BeB⁸⁺ at a bond length of 0.5, lowest π state: finding a lower bound with a short, complete proof

An electron moves around two fixed nuclei on the z axis: A, of charge 5, at z = −0.25, and B, of charge 4, at z = 0.25. The boron nucleus is A, not B. The electron's distances are a from A and b from B. E is the lowest level with angular momentum 1 about the z axis. In atomic units, without the constant Coulomb energy between A and B,
  H = −∇²/2 + V, with V = −5/a − 4/b.
A large variational calculation gives a computed E, which guides the searches but is not used in the proofs. The task is to prove a lower bound without a basis set, and to find an upper bound.

The configurations are |a − b| ≤ 0.5 ≤ a + b. Let c = (a² + b² − 0.25)/(2ab), the cosine of the angle between the directions to A and B. The lowest state is unique and has no nodes beyond those that its symmetry forces, so it is χ times a function of a and b, where χ = x + iy. As ∇²χ = 0, ∇²(χf) = χΔf, where Δf = ∇²f + 2∇χ·∇f/χ. Then
  |∇a|² = 1, |∇b|² = 1, ∇a·∇b = c, Δa = 4/a, Δb = 4/b.

The local energy of φ = χ exp(−S) is
  W = Hφ/φ = V + ΔS/2 − |∇S|²/2.
For any state ψ of this form, integration by parts gives ⟨ψ|H − W|ψ⟩ = ∫|∇ψ − ψ∇φ/φ|²/2 ≥ 0, so E ≥ inf W (Barta's inequality). Here S must be finite inside the region. It may have cusps, but no kink across a surface, which would add a delta function to W. To be checked by hand, the proof must be short, so allow at most 25 terms in the numerator of W minus a constant, as one fraction in a and b. Limits are for ε → 0⁺. Proved bounds are rounded outwards, the window comes from the printed bounds, and its percentage is rounded up.

A beam search adds simple terms to S one at a time, within that limit, with constants sized from the variational calculation. At each step it keeps up to three forms of S, judged by their gap to the computed E and the length of the numerator, and in all it tries about 60. The steps below retrace the start of the winning form, and show in hindsight that all but the last fall short of the final bound. Each new term is compared with others that are picked afterwards, from those that do clearly worse, or from the best few of those that are too long for the search.

Start with S = αa + βb, for which
  W = (2α − 5)/a + 2(β − 2)/b − α²/2 − β²/2 − αβc.
A search over simple configurations finds a few that bound inf W from above.
  At a = 0.5 + ε, b = ε (at B), εW tends to C₁ = 2β − 4, which must not be negative.
  At a = 0.5, b = 1 (on the axis, on the side of A), W is W₁ = −α²/2 − αβ − β²/2 + 4α + 2β − 14.
So inf W ≤ W₁ + C₁ = −α²/2 − αβ − β²/2 + 4α + 4β − 18 = −10 − (α + β − 4)²/2. Whatever the coefficients, that is at most −10.

Some candidates for a term γf, with all the coefficients optimized (computed):
  f | terms in the numerator | best γ | inf W
  ln(0.3 + a²) | 18 | no gain (meaning under about 1% of what is left to gain)
  ln(1.5 − a + b) | 15 | 2.3 | −8.69
  (a − b)⁶ | 56 | −4.2 | −9.18
  ln(a + b) | 15 | no gain
  (a − b)²/(0.1 + (a − b)²) | 66 | −0.18 | −9.56
  (a − b)² | 15 | −0.44 | −8.62
The winning form has f = (a − b)², for which Δf = 20 − 8a/b − 8b/a − 4c, so that S = αa + βb + γ(a − b)².
The winning form has one more term, ln(1 + a), which raises inf W to about −8.562 (computed). But no short proof is found beyond this step, so stop here.
This step's optimum has α ≈ 2.23, β ≈ 1.69 and γ ≈ −0.440. To leave room to round the coefficients, aim for E ≥ −8.64. The best bound proved along the way is E ≥ −8.57, with S = 61a/25 + 42b/25 − 23(a − b)²/50 − 9 ln(1 + a)/25, but its proof is not short enough to check by hand.

Round the coefficients to fractions one at a time, optimizing the rest again. Repeat with larger denominators, and keep the shortest proof found. With S = 9a/4 + 17b/10 − 9(a − b)²/20,
  ∂S/∂a = 9/4 − 9(a − b)/10
  ∂S/∂b = 17/10 + 9(a − b)/10
  ΔS = 9/a + 34/(5b) − 9 + 18a/(5b) + 18b/(5a) + 9c/5
Multiply W + 8.64 by D = 1600ab, which is positive, one part at a time:
  D(V + 8.64) = −6400a − 8000b + 13824ab
  DΔS/2 = −180 + 5440a + 7200b + 3600a² − 7200ab + 3600b²
  D|∇S|²/2 = 162ab(5 − 2a + 2b)² + 9(17 + 9a − 9b)(5 − 2a + 2b)(−1 + 4a² + 4b²) + 8ab(17 + 9a − 9b)²
    = −765 − 99a + 99b + 3222a² + 6038ab + 3222b² + 396a³ − 1188a²b + 1188ab² − 396b³ − 648a⁴ + 2592a³b − 3888a²b² + 2592ab³ − 648b⁴
  N = D(W + 8.64) = 585 − 861a − 899b + 378a² + 586ab + 378b² − 396a³ + 1188a²b − 1188ab² + 396b³ + 648a⁴ − 2592a³b + 3888a²b² − 2592ab³ + 648b⁴
Put a = v/2 + w and b = 1/2 − v/2 + w, with 0 ≤ v ≤ 1 and w ≥ 0. Then
  2N = 640 − 1289v − 2178w + 3217v² + 2684w² − 3384v³ + 1296v⁴
    Its terms come closest to cancelling near v = 0.9, w = 0.41, so try simple squares, including some that are small there, and choose among them by linear programming:
    = 43(1 − v)²(3 − 7v)²/2 + 101(2 − 5w)² + 79(1 − 2w)²/2 + 3(1 − 4v²)² + 187v²(1 − v)² + v + v² + w² + 15v⁴/2
In the final forms, every term is a product of squares and of factors that are nonnegative in the allowed ranges, so W ≥ −8.64 everywhere, and E ≥ −8.64.

For an upper bound, try ψ = χP exp(−S), with S = α(a + b) and P a polynomial. With the parameters optimized (computed), a constant polynomial gives −8.447.
For one more term in it, 13 candidates are tried. The best, and a few of those that do clearly worse, would give:
  a³: −8.450
  b⁴: −8.447
  (a − b)²: −8.455
  a⁴: −8.449
  b: −8.468
Keep b.

Take S = 11(a + b)/5 and P = 3 + 2b. By the variational principle E ≤ ⟨WP² + |∇P|²/2⟩/⟨P²⟩, where ⟨X⟩ is the mean of X with weight |χ|² exp(−2S). Here
  W = V + ΔS/2 − |∇S|²/2 = −3/(5a) + 2/(5b) − 121(1 + c)/25
  P² = 9 + 12b + 4b²
  |∇P|²/2 = 2
Put a = 0.25(λ + μ) and b = 0.25(λ − μ). The volume element times |χ|² is proportional to (1 − μ²)(λ² − 1)(λ² − μ²), with μ from −1 to 1 and λ from 1 to ∞. Every integrand is then a polynomial times exp(−kλ), and the integrals Aₙ of λⁿ exp(−kλ) obey Aₙ = A₀ + nAₙ₋₁/k. This gives ⟨1/a⟩ ≈ 1.811, ⟨1/b⟩ ≈ 1.811, ⟨b/a⟩ ≈ 1.088, ⟨b²/a⟩ ≈ 0.7493, ⟨b⟩ ≈ 0.6588, ⟨c⟩ ≈ 0.6467, ⟨b²⟩ ≈ 0.5029, ⟨bc⟩ ≈ 0.4776 and ⟨b²c⟩ ≈ 0.3954.
With the exact means, ⟨P²⟩ ≈ 18.917 and ⟨WP² + |∇P|²/2⟩ ≈ −160.16, which proves E ≤ −8.466.

Together, −8.64 ≤ E ≤ −8.466, a window of 0.174. The continuum for this symmetry starts at 0, so the state is bound, and the window is at most 2.1% of its binding energy.